Bound states of a waveguide junction with three leads

· ↑ · · ·
← A B · ·
· C · · ↑
D E F G H
I J · K ·
· L · · ·

A to L are unit squares. Each arrow continues its row or column to infinity. With hard walls, bound the eigenvalues λₙ of −∇² below the continuum.

Bounds are rounded outwards (lower ones down, upper ones up). Gaps and binding energies come from the printed numbers.

The leads are 1 wide, so the continuum's edge is π² = 9.869604. Hersch's method gives each shared border its own number p, and adds p∫ψ² over that border to the energy on one side and −p∫ψ² on the other, which changes nothing in total. Each piece then separates into intervals with these Robin coefficients at their ends (∞ at walls), and λ₁ is at least the lowest piece's level. The table gives each interval's two coefficients and its ground state, with rounded constants and coordinates measured within the piece, and adds up the exact levels, each rounded down.

piece | x ends: ground state | y ends: ground state | level ≥
A | (2.45, 2.4): cos(1.84x − 0.93) | (−0.5, 2.45): sin(0.659(1−y) + 0.26) | 3.39 + 0.43 = 3.82
B | (−2.4, ∞): sinh(2.36(1−x)) | (∞, ∞): sin(πy) | −5.56 + 9.86 = 4.30
C | (∞, ∞): sin(πx) | (−2.4, 0.5): cosh(2.42(1−y) + 0.21) | 9.86 − 5.88 = 3.98
D | (∞, −0.5): sin(1.17x) | (0, ∞): cos(πy/2) | 1.35 + 2.46 = 3.81
E | (0.5, 2.4): sin(1.39(1−x) + 0.53) | (0.5, 2.4): sin(1.39(1−y) + 0.53) | 1.93 + 1.93 = 3.86
F | (−2.4, 1.3): cosh(2.41(1−x) + 0.60) | (∞, ∞): sin(πy) | −5.82 + 9.86 = 4.04
G | (−1.3, 1.5): sinh(1.28(1−x) + 1.3) | (2.4, ∞): sin(2.36(1−y)) | −1.66 + 5.58 = 3.92
H | (−1.5, ∞): sinh(1.29(1−x)) | (∞, 2.45): sin(2.37y) | −1.66 + 5.62 = 3.96
I | (∞, −0.5): sin(1.17x) | (∞, 0): sin(πy/2) | 1.35 + 2.46 = 3.81
J | (0.5, ∞): sin(1.84(1−x)) | (2.4, −0.5): sin(0.651y + 0.26) | 3.37 + 0.42 = 3.79
K | (∞, ∞): sin(πx) | (∞, −2.4): sinh(2.36y) | 9.86 − 5.56 = 4.30
L | (∞, ∞): sin(πx) | (∞, −2.4): sinh(2.36y) | 9.86 − 5.56 = 4.30

The leads at A and H, with p = −2.45, have π² − 2.45² ≥ 3.86. So λ₁ ≥ 3.79.

Cutting off a lead 1.5 widths down with a Robin wall of coefficient κ leaves a tail that costs at least its threshold minus κ². So λₙ is at least the smaller of that and the cut region's n-th level, which finite elements bound by Lehmann–Goerisch. The same functions, with tails that decay at the rate κ, give upper bounds. Binding is the edge minus the upper bound.

n | κ | lower | upper | binding/edge | gap/binding
1 | 2.387 | 4.16739 | 4.16743 | 57.8% | 0.00070%
2 | 1.826 | 6.53412 | 6.53446 | 33.8% | 0.010%
3 | 1.479 | 7.67922 | 7.67971 | 22.2% | 0.022%
4 | 1.161 | 8.52037 | 8.52057 | 13.7% | 0.015%

Neumann cuts at the arrows' tails leave level 5 at or above 10.16, so exactly four levels lie below the edge. The maps give the trial probabilities in percent (uncertified), with the sign of ψ, or ± where both signs matter.

n = 1, with under 1% in the leads:
 · <1 <1  ·  ·
 ·  2  ·  ·  ·
19 35  2 <1 <1
17 24  · <1  ·
 ·  1  ·  ·  ·

n = 2, with 17% in the leads:
  · +67  +7   ·   ·
  ·  +9   ·   ·   ·
 <1  <1  <1  <1  <1
 <1  <1   ·  <1   ·
  ·  <1   ·   ·   ·

n = 3, with 4% in the leads:
  ·  <1  <1   ·   ·
  ·  <1   ·   ·   ·
 <1  +2  +9 +53 +20
 −1  −1   · +10   ·
  ·  <1   ·   ·   ·

n = 4, with 2% in the leads:
  ·  −1  <1   ·   ·
  ·  +9   ·   ·   ·
 ±3 +37  +8  −3  −3
−16 −14   ·  −1   ·
  ·  −3   ·   ·   ·